Local-energy lower bounds in the S sector of charges −1, −1, +2 with masses 3, 1, 2

Particles 1, 2 and 3 have charges −1, −1, +2 and masses 3, 1, 2, and move in continuous space. With ħ = 1,
H = p₁²/6 + p₂²/2 + p₃²/4 − 2/r₁ − 2/r₂ + 1/r₁₂,
where r₁ and r₂ are measured from particle 3 and p₃ = −p₁ − p₂.
The S sector has L = 0 and even parity. Its continuum starts at E∞ = −2.4, the 1s energy of the pair (1, 3), whose reduced mass is 1.2. Bound the bottom E₁ of its spectrum from below without knowing any higher level, with gaps relative to the binding energy B = E∞ − E₁.

Bounds and the final range are rounded outwards (lower ends down, upper ends up). Gaps come from the printed numbers.

Barta's inequality. Take φ = exp(−S), which needn't be normalizable. Writing ψ = φf gives ⟨H⟩ = ∫ |φ|² Σᵢ|∇ᵢf|²/(2mᵢ) + ⟨Hφ/φ⟩, so E₁ is at least the infimum of the local energy Hφ/φ = V + Σᵢ(ΔᵢS − |∇ᵢS|²)/(2mᵢ). The poles of the potential V cancel if S's slope in each distance is exactly that pair's reduced mass times its attraction, here 1.2 × 2, (2/3) × 2 and −0.75 × 1. That gives S₀ = 2.4r₁ + (4/3)r₂ − 0.75r₁₂ and, with θᵢ the angle at particle i,
Hφ/φ = −493/120 + 0.6 cos θ₁ + cos θ₂ − 1.6 cos θ₃.
This is least on a straight line, since a stationary triangle would need all three cosines' coefficients to share a strict sign. With particle 1, 2 or 3 in the middle it is −637/120, −733/120 or −109/120, so E₁ ≥ −733/120. Dropping the repulsion and p₃² gives −8, which is worse. From above, 140 Hylleraas terms give E₁ ≤ −2.8666, which sets the scale B ≈ 0.4666.

Cubic corrections. Take S = S₀ + P/(ℓ² + r₁² + r₂²) with ℓ = 2, where the cubic P leaves those slopes unchanged wherever two particles meet. Hφ/φ is concave in P, so the best P solves a convex problem. Its terms were dropped one at a time, always the one least missed on a sample of triangles. The table admits them in the reverse order, and gives the best bound so far:
term added | E₁ ≥ | gap/B
r₁₂² | −733/120 | 6.9
r₁(r₂² − r₁₂²) | −5.32 | 5.3
r₂³ | −4.58 | 3.7
r₁³ | −4.31 | 3.1
r₂(r₁² − r₁₂²) | −4.28 | 3.0
r₁₂³ | −4.15 | 2.8
[r₁r₂(r₁ + r₂ − r₁₂) + r₁₂(r₁² + r₂²)/2] | −3.857 | 2.1
r₂² | −3.776 | 1.9
r₁₂(r₁² − r₂²) | −3.734 | 1.9
r₁² | −3.696 | 1.8
With all the terms, ℓ = 0.4 gives −4.08, ℓ = 0.8 gives −3.833 and ℓ = 4 gives −4.07.

Certificates. Clearing denominators turns Hφ/φ − E into a polynomial of degree 11, and its Bernstein coefficients are checked to be nonnegative on boxes of size and shape that cover all triangles, however large. With P's coefficients rounded, which can cost a little,
P = 1.1r₁₂² − 0.91r₁(r₂² − r₁₂²) proves E₁ ≥ −5.34;
P = 2.2r₁₂² − 0.5r₁³ − 0.48r₂³ − 0.25r₁(r₂² − r₁₂²) proves E₁ ≥ −4.35;
P = 0.583r₂² + 2.16r₁₂² − 1.78r₁³ − 1.22r₂³ − 0.785r₁₂³ − 0.774r₁(r₂² − r₁₂²) − 1.14r₂(r₁² − r₁₂²) + 0.391r₁₂(r₁² − r₂²) + 1.3[r₁r₂(r₁ + r₂ − r₁₂) + r₁₂(r₁² + r₂²)/2] proves E₁ ≥ −3.747. On a few triangles, the local energy of S₀ compares as follows with that for the last P, whose three parts use the unrounded slopes:
r₁, r₂, r₁₂ | Hφ/φ for S₀ | S's three slopes | V | terms linear in S | quadratic term | Hφ/φ
0.7, 1.4, 0.7 | −5.31 | 2.23, 0.735, −0.0358 | −2.86 | 3.16 | −3.30 | −3.00
0.7, 1.4, 1.4 | −3.48 | 2.23, 0.688, 0.360 | −3.57 | 3.03 | −2.98 | −3.52
0.7, 1.4, 2.1 | −0.91 | 2.31, 0.749, 0.399 | −3.81 | 2.81 | −2.48 | −3.48
0.7, 3.5, 4.2 | −0.91 | 2.61, −0.0389, 0.156 | −3.190 | 2.974 | −3.037 | −3.253
1.4, 0.7, 0.7 | −6.11 | 1.28, 1.39, 0.0868 | −2.86 | 4.13 | −2.95 | −1.68
2.1, 2.8, 3.5 | −2.95 | 1.74, 0.348, 0.417 | −1.381 | 0.357 | −1.731 | −2.755
2.8, 3.5, 0.7 | −5.31 | 1.68, 0.803, −0.373 | 0.14 | 0.10 | −2.34 | −2.10
3.5, 1.4, 2.8 | −4.91 | 0.534, 1.49, 0.603 | −1.6429 | 1.9042 | −2.0958 | −1.8345

What holds the cubic bound down at ℓ = 2. The dual optimum (uncertified) is a distribution over the triangles where Hφ/φ is least. Each row merges nearby triangles and shows the heaviest:
weight | r₁, r₂, r₁₂
47% | 0.92, 1.44, 1.97
20% | 0.409, 0.409, ≈ 0 (flat)
16% | 0.145, 0.997, 0.852 (flat)
7% | infinitely large, as 1.00 : 1.00 : ≈ 0 (flat)
4% | infinitely large, as 1.00 : ≈ 0 : 1.00 (flat)
3% | infinitely large, as ≈ 0 : 1.00 : 1.00 (flat)
3% | all others

Higher degrees. Take S = S₀ + P/(ℓ² + r₁² + r₂²)ⁿ, with P of degree 2n + 1 and ℓ from a coarse scan:
n | coefficients | ℓ | E₁ ≥ | gap/B | seconds
1 | 10 | 2 | −3.696 | 1.8 | 1
2 | 40 | 1 | −2.968 | 0.22 | 7
3 | 98 | 0.8 | −2.8839 | 0.037 | 50
So −2.8839 ≤ E₁ ≤ −2.8666. The binding energy lies between 0.4666 and 0.4839.